Four bosons in a row of four wells, in one dimension

Four bosons (ħ = m = 1) move in the continuum on the whole line, in the potential v(x) = −6 exp(−(x + 4)²) − 6 exp(−(x + 2)²) − 6 exp(−(x − 1)²) − 7 exp(−(x − 4)²). They have the Rydberg-dressed repulsion w(r) = 0.5/[1 + (r/2)⁶]. E is the lowest level, and E′ the second level.

Bounds, including those on v and orbital energies, are rounded outwards (lower ones down, upper ones up). Gaps come from the printed numbers.

Cutting the line at ±7 with Neumann conditions can only lower E, and v ≥ −0.001 outside. With one, two, three or four particles out there, their repulsion dropped and the rest bounded as below, the energy is at least −15.220 − 0.001 = −15.221, −10.391 − 2 × 0.001 = −10.393, −5.326 − 3 × 0.001 = −5.329 or −4 × 0.001 = −0.004. So a lower bound for |x| < 7 holds on the whole line, up to −15.221.

Inside the cuts, orbitals 1 to 5 have energies of at least −5.326, −5.066, −4.511, −4.473, −2.733. Dropping w gives E ≥ −4 × 5.326 = −21.304.

A preliminary trial state gives E ≤ −19.86. Bazley's inequality w ≥ P[P(w + c)⁻¹P]⁻¹P − c holds for any projection P and shift c > 0. If P keeps the orbital products with energy under the cutoff −19.86 + 6c, all others stay at or above −19.86, and a finite matrix gives the bound. Projected singly, the pairs in the orbitals (1,1,1,1), even or odd under exchange, would trade means for harmonic means:
pair | number | ⟨w⟩ | 1/⟨1/(w + 0.02)⟩ − 0.02
(1,1) even | 6 | 0.496 | 0.494
First order is about −21.304 + 6 × 0.496 ≈ −18.328. The cutoff −19.74 keeps eleven states and gives −19.934. The best trial state's main configurations in the first eight orbitals have these uncertified weights.
orbitals | energy | in that matrix's lowest state | in the best trial state
(1,1,2,2) | −2 × 5.326 − 2 × 5.066 = −20.784 | 0.9996 | 0.9912
(1,1,3,3) | −2 × 5.326 − 2 × 4.511 = −19.674 | left out | 0.0063
(1,1,2,5) | −2 × 5.326 − 5.066 − 2.733 = −18.451 | left out | 0.0011
(1,1,3,4) | −2 × 5.326 − 4.511 − 4.473 = −19.636 | left out | 0.0008
(1,1,2,4) | −2 × 5.326 − 5.066 − 4.473 = −20.191 | 0.0001 | 0.0002
all others | – | 0.0003 | 0.0004

Rayleigh–Ritz with walls at ±7 gives upper bounds, and gaps are relative to w's effect, 1.44.
c | cutoff | Neumann states | lower | upper | gap | time
0.02 | −19.74 | 11 | −19.934 | −19.850 | 5.8% | 50 ms
0.2 | −18.66 | 27 | −19.877 | −19.857 | 1.4% | 50 ms
0.5 | −16.86 | 66 | −19.8637 | −19.8604 | 0.23% | 60 ms
1 | −13.86 | 248 | −19.86156 | −19.86088 | 0.047% | 0.17 s
2 | −7.86 | 1368 | −19.861019 | −19.860969 | 0.0035% | 1.3 s
So −19.861019 ≤ E ≤ −19.860969. Removing particles in turn leaves three particles in [−15.21960, −15.21956], costing 4.641369 to 4.641459, then two particles in [−10.39047, −10.39045], costing 4.82909 to 4.82915, then one particle in [−5.32515, −5.32514], costing 5.06530 to 5.06533.

The same method encloses the other states.
state | bound without w (inside the cuts) | main orbitals and weight | lower | upper | minus E
second level | −21.044 | (1,1,1,2), 76% | −19.562734 | −19.562696 | [0.298235, 0.298323]
third level | −20.784 | (1,1,2,4), 68% | −19.522284 | −19.522228 | [0.338685, 0.338791]

Other repulsions give:
w | E | E′ − E
0.05/[1 + (r/2)⁶] | [−21.00315, −21.00313] | [0.11079, 0.11083]
0.125/[1 + (r/2)⁶] | [−20.66909, −20.66906] | [0.11196, 0.11202]
0.25/[1 + (r/2)⁶] | [−20.31872, −20.31867] | [0.02152, 0.02162]
0.75/[1 + (r/2)⁶] | [−19.41048, −19.40971] | [0.20011, 0.20218]